Closed-form bounds for an open chain of 12 sites in the Hubbard model

The 12 sites have one orbital each, and the 11 bonds are 1–2–…–12. The Hamiltonian is H = −t Σ hᵢⱼ + U Σ nᵢ↑nᵢ↓, where hᵢⱼ = Σσ (c†ᵢσ cⱼσ + h.c.) hops along a bond. Here t = 1 and U = 3, so energies are in units of t.

We bracket E₀, the lowest energy of this finite lattice model with 12 electrons, from the bond graph and its spectrum. Working figures are rounded, while bounds come from interval arithmetic.

Bounds are rounded outwards (lower ones down, upper ones up), and working figures to the nearest. Gaps and percentages come from the printed bounds.

The graph is bipartite, with the six sites 1, 3, 5, 7, 9 and 11 on one sublattice and six on the other, so by Lieb's theorem the ground state has spin 0. Its adjacency matrix A has no zero eigenvalues, and the eigenvalues are ±x, where y = x² solves y⁶ − 11y⁵ + 45y⁴ − 84y³ + 70y² − 21y + 1 = 0. So x = 1.9419, 1.7709, 1.4970, 1.1361, 0.7092 and 0.2411. Dropping the repulsion gives E₀ ≥ −2Σx ≥ −14.593.

At half filling the repulsion equals 1.5Σ(nᵢ − 1)². Give each site all of its repulsion and half of each hop. Its d neighbours act as one orbital with hopping √d/2, so that star's lowest energy is 0.75 − √(0.5625 + d). With two of degree 1 and 10 of degree 2, E₀ ≥ −2×0.5000 − 10×0.8508 = −9.5080.

Langer and Mattis's bound splits H − 9 by spin, into two copies of Tσ + 0.75Σsᵢ(nᵢσ − ½), where Tσ is one spin's hopping and sᵢ = 2nᵢ,−σ − 1 = ±1 is conserved. With s the diagonal matrix of those signs, each is at least −½tr√(A² + 0.5625 − 0.75(As + sA)). Changing sign on one sublattice reverses only the last term, so by concavity it can be dropped:
E₀ ≥ 9 − tr√(A² + 0.5625) ≈ 9 − 2(2.0817 + 1.9232 + 1.6744 + 1.3613 + 1.0322 + 0.7878) = −8.7212, and the certified bound is E₀ ≥ −8.722.

Counting closed walks avoids the eigenvalues. From tr A² = 22, Jensen's inequality gives E₀ ≥ 9 − 12√(11/6 + 0.5625) ≥ −9.575. The graph has 11 bonds, 10 two-bond paths and nine three-bond paths, so tr A⁴ = 2×11 + 4×10 = 62 and tr A⁶ = 2×11 + 12×10 + 6×9 = 196. The Gauss rule with these moments of y = x² has nodes at the roots of 5y² − 19y + 9, 0.555 and 3.245, with weights 6.297 and 5.703. It can only overestimate √(y + 0.5625), whose fourth derivative is negative, so E₀ ≥ −8.785, which recovers 93% of the 0.853 that Jensen lost.

For upper bounds, let the two spins fill the negative levels of −A with opposite staggered potentials ±Δ. At Δ = 1, with ω = √(x² + Δ²), each eigenvalue ±x contributes −x²/ω to the hopping energy and Δ/ω to the total staggered moment.

x | eigenvalues | ω | x²/ω | Δ/ω
1.9419 | 2 | 2.1843 | 1.7264 | 0.4578
1.7709 | 2 | 2.0337 | 1.5421 | 0.4917
1.4970 | 2 | 1.8003 | 1.2448 | 0.5555
1.1361 | 2 | 1.5135 | 0.8528 | 0.6607
0.7092 | 2 | 1.2260 | 0.4102 | 0.8157
0.2411 | 2 | 1.0287 | 0.0565 | 0.9721

The hopping energy is −11.6656, and the moment per site is m = 0.65892. Each site's double occupancy is (1 − mᵢ²)/4, and uneven moments only lower the total, so this spin-density wave's repulsion is at most 9(1 − m²) ≈ 5.0924, and E₀ ≤ −6.573. A self-consistent unrestricted determinant reaches −6.601, with |n↑ − n↓| = 0.78 (1, 12), 0.63 (3, 10), 0.62 (4, 5, 6, 7, 8, 9) and 0.60 (2, 11) on the sites in brackets.

The free determinant Φ can also be mixed with Σ(nᵢ↑ − ½)(nᵢ↓ − ½)Φ. Φ's bond orders pᵢⱼ = (sign A)ᵢⱼ are 0.855 (1–2), 0.503 (2–3), 0.741 (3–4), 0.551 (4–5), 0.717 (5–6) and 0.561 (6–7) up to symmetry. Before rounding, they have Σp⁴ = 2.686 over all pairs and Σp³ = 3.569 over bonds. By Wick's theorem the new state has norm² v = (12 + 2×2.686)/16 = 1.086, and lies (14.592 + 2×3.569)/(4v) = 5.002 above Φ. This two-state mixture has about −5.592 + 2.501 − √(2.501² + 9v), and gives E₀ ≤ −7.094.

A product of singlets puts the two-electron ground state on 1–2, 3–4, 5–6, 7–8, 9–10 and 11–12 (1.5 − √6.25 = −1.0000 each). The other five bonds average to zero, so E₀ ≤ −6.000.

With the two-state mixture, −8.722 ≤ E₀ ≤ −7.094, a gap of 23% of that state's binding energy from separate sites. The ground state is also a trial state at any other U′, with energy E₀ + (U′ − 3)D, where D = Σ⟨nᵢ↑nᵢ↓⟩. Langer and Mattis's bound is −13.217 at U′ = 0.5 and −4.788 at U′ = 8, so (−4.788 + 7.094)/5 ≤ D ≤ (−7.094 + 13.217)/2.5. The mean double occupancy D/12 therefore lies between 0.038 and 0.205.